The shared deuteron in nitrosoformaldehyde oxime

In nitrosoformaldehyde oxime (SMILES O=N/C=N\O), let x be the part of the nuclei's displacement that changes sign when the deuteron moves from one O to the other, and y the accompanying part that does not, in mass-weighted units of 0.490 and 0.490 √u Å. In cm⁻¹, on the whole plane,

H = −70.2 ∂²/∂x² − 70.1 ∂²/∂y² + V(x) + 2200(y − x²)², V = −2232.3x² + 1256.6x⁴.

The surface was fitted to MP2/def2-TZVPP energies near the valley, for |x| ≤ 1 (rms error 40 cm⁻¹); the rounded numbers define H. With other modes frozen and an approximate barrier, its splittings can be far from the molecule's. Bound the lowest levels that are even and odd in x, E₀ and E₁, and δ = E₁ − E₀. All claims are about this model, not about experiment.

Bounds, including intermediate ones, derived ones and any figure marked "at least", are rounded outwards (lower ones down, upper ones up). Percentages and values of δ come from the printed numbers.

The valley y = x² has minima of −991.4 at x = ±0.942. At each x, the motion in y is an oscillator with ground energy √(70.1·2200) ≥ 392.708. Replacing it by that number lowers H (Brattsev and Epstein's form of the Born–Oppenheimer bound). The remaining −70.2 d²/dx² + V has certified levels above −502.460 and −458.246, so E₀ and E₁ are at least −109.752 and −65.538.

The same oscillator state, f(x)exp(−a(y − x²)²/2) with a = √(2200/70.1), gives Born and Huang's upper bounds. Its dependence on x adds 2·70.2·ax² ≤ 786.6x² to V, and the levels are at most 282.162 and 459.488. Holding the Gaussian at y = 0.49 instead turns V into 528.22 − 4388.3x² + 3456.6x⁴, and gives 214.061 and 275.587.

For a convergent lower bound, set aside 0.2 of the spring as a fixed oscillator:

2200(y − x²)² = 440(y − 0.49)² + 1760S² − (440/0.8)(x² − 0.49)², S = y − 0.49 − (x² − 0.49)/0.8.

V plus the negative term is about −19980.45 + 5796.66x² + 706.6(x² − 5.3)². So H is two oscillators, with quanta 1275.8 and 351.25, plus squares. Bazley and Fox's S² ≥ SPS, with P the projector on products of N states in x, of one parity, and L in y, and the like for the other square, leaves a finite matrix. The upper ends are Ritz values in (N + 1) × (L + 1) states. Past 8 × 6, each row is the tightest on E₀ of three sizes tried.

N × L | E₀ | E₁ | δ | time
3 × 2 | [−11285, 147] | [−9905, 193] | [−10052, 11478] | 20 ms
4 × 3 | [−8502, 99] | [−7078, 158] | [−7177, 8660] | 20 ms
6 × 4 | [−2702, 91] | [−1305, 149] | [−1396, 2851] | 30 ms
8 × 6 | [86.0, 87.7] | [144.8, 146.5] | [57.1, 60.5] | 40 ms
8 × 11 | [87.232, 87.312] | [146.064, 146.116] | [58.75, 58.89] | 70 ms
11 × 15 | [87.30643, 87.30672] | [146.11243, 146.11263] | [58.80571, 58.80620] | 200 ms

This passes the adiabatic lower bound at 8 × 6. Relative to the zero-point energy 1080, that bound is off by 18%, Born and Huang's by 18% and the fixed Gaussian's by 12%. For this model of nitrosoformaldehyde oxime with a deuteron, the best bounds above give 58.80571 ≤ δ ≤ 58.80620. Differences of one-sided bounds are not bounds: the valley alone gives δ ≈ 44.214 (too low), Born and Huang's state gives δ ≈ 177.326 (too high) and the fixed Gaussian gives δ ≈ 61.526 (too high). E₀ lies below the saddle's energy plus the zero-point energy in y, by at least 300.

Gaps and ratios use the printed bounds unless stated. Intermediate decimals and uncertified values are each rounded from full precision.